Lower bounds from spin-reflection positivity for a 12-site piece of the square lattice in the Hubbard model

The sites, with one orbital each, lie on a square grid:

     1   2
 3   4   5   6
 7       8   9
10  11  12

The 14 nearest-neighbour bonds are 1–2, 3–4–5–6, 8–9, 10–11–12, 1–4, 2–5, 3–7, 5–8, 6–9, 7–10 and 8–12. The Hamiltonian is H = −Σ tᵢⱼhᵢⱼ + U Σ nᵢ↑nᵢ↓, where hᵢⱼ = Σσ (c†ᵢσ cⱼσ + h.c.) hops along a bond. The hopping tᵢⱼ is 0.5 on 7–10 and 10–11, and 1 on the other bonds, with U = 8.

E(M) is the lowest energy of this finite lattice model with 12 electrons and Sᶻ = M, that is, with total spin at least M. We certify these energies and the spin gap.

Bounds are rounded outwards (lower ones down, upper ones up), unless marked ≈. Differences and percentages come from the printed numbers, and errors marked < are rounded up.

Sites 1, 3, 5, 9, 10 and 12 form one sublattice, against six in the other, and we start from half the difference, M = 0. Exchange particles and holes for the down spins, with a sign on one sublattice. A state becomes a 924×924 matrix W, indexed by the occupations a of six up electrons and b of six down holes. H acts as L(W) = TW + WT + D∘W, where T is the spinless hopping, ∘ multiplies entries, and D(a, b) = 48 − 8a·b. The cross term is minus a Gram matrix.

Replacing a Hermitian W by |W| can't raise that term and changes no other, so some lowest state has W₀ ⪰ 0 (Lieb). If W ≻ 0 and L(W) ⪰ eW, then E(0) tr(W₀W) = tr(W₀L(W)) ≥ e tr(W₀W). This matrix form of Barta's bound needs only 924×924 factorizations for 853,776 amplitudes. The one-electron levels are ±2.580, ±1.732, ±1.309, ±1, ±0.363 and 0 (twice). W = 1 has L(W) = 2T, so the lowest six give e ≈ 2×(−6.984) = −13.968. The best determinant found gives −3.02487 and a converged Lanczos vector −3.86788. Errors below are measured from the latter, as shares of the correlation energy between the two, 0.84301.

The matrix exp(−βT) is a projected spin-density-wave state, and multiplying its entries by exp(−gD), a Gutzwiller factor, keeps it positive. With tr W² = 1 and δ = 10⁻⁷ added to the diagonal, the largest e and the Rayleigh quotient bracket E(0) (a dash is below −100):

β | g = 0 | g = 0.05 | g = 0.1 | g = 0.2 | g = 0.3
0.1 | [−9.2, −2.1] | [−10.6, −1.5] | [−11.6, −1.1] | [−12.9, −0.5] | [−13.5, −0.2]
0.2 | [−5.6, −3.13] | [−7.8, −2.6] | [−9.6, −1.9] | [−11.8, −1.0] | [−13.0, −0.4]
0.3 | [−15, −3.17] | [−5.6, −3.19] | [−7.8, −2.6] | [−10.9, −1.4] | [−12.5, −0.6]
0.5 | [−58, −1.6] | [−12.1, −3.27] | [−5.2, −3.35] | [−9.2, −2.1] | [−11.7, −1.0]
1 | [–, 3.0] | [−37, −1.3] | [−10.5, −3.26] | [−7.2, −2.98] | [−10.3, −1.6]
2 | [–, 6.9] | [−57, 1.3] | [−21, −2.0] | [−9.5, −3.17] | [−10.1, −1.9]

The best lower bound here, at β = 0.5 and g = 0.1, errs by 158%, and the best upper bound, at the same point, by 61%. Lanczos vectors grown from W = 1 needn't be positive, so δ is tuned for their lower bounds.

steps | least eigenvalue of W | δ | E(0) ≥ | error | E(0) ≤ | error
4 | −8×10⁻⁴ | 0.03 | −6.11 | 266% | −3.310 | 66%
8 | −0.009 | 0.03 | −6.75 | 342% | −3.681 | 22%
12 | −0.006 | 0.03 | −8.92 | 599% | −3.800 | 8.1%
16 | −0.005 | 0.03 | −9.12 | 623% | −3.847 | 2.5%
24 | −4×10⁻⁴ | 0.003 | −5.91 | 242% | −3.8660 | 0.22%
32 | −2×10⁻⁴ | 3×10⁻⁴ | −5.24 | 163% | −3.86782 | 0.0071%
48 | 3×10⁻⁵ | 3×10⁻⁶ | −3.904 | 4.3% | −3.86788 | <0.002%

After 141 Lanczos steps, W's eigenvalues begin 0.358, 0.358, 0.171, 0.171 and 0.166. With δ = 10⁻⁹ it proves −3.86790 ≤ E(0) ≤ −3.86788, in 11 s. Other sectors go the same way.

M | size of W | free electrons | E(M) ≥ | E(M) ≤ | E(M) − E(M − 1)
0 | 924 | −13.968 | −3.8679 | −3.8678 | –
1 | 792 | −13.968 | −3.7888 | −3.7887 | [0.0790, 0.0792]
2 | 495 | −13.242 | −3.4549 | −3.4548 | [0.3338, 0.3340]
3 | 220 | −11.242 | −2.9241 | −2.9240 | [0.5307, 0.5309]
4 | 66 | −8.624 | −2.2779 | −2.2778 | [0.6461, 0.6463]
5 | 12 | −5.160 | −1.3945 | −1.3944 | [0.8833, 0.8835]
6 | 1 | 0.000 | 0.0000 | 0.0000 | [1.3944, 1.3945]

So the ground state is a singlet, and the lowest state of higher spin is 0.0790 to 0.0792 above it, against 0.000 for free electrons.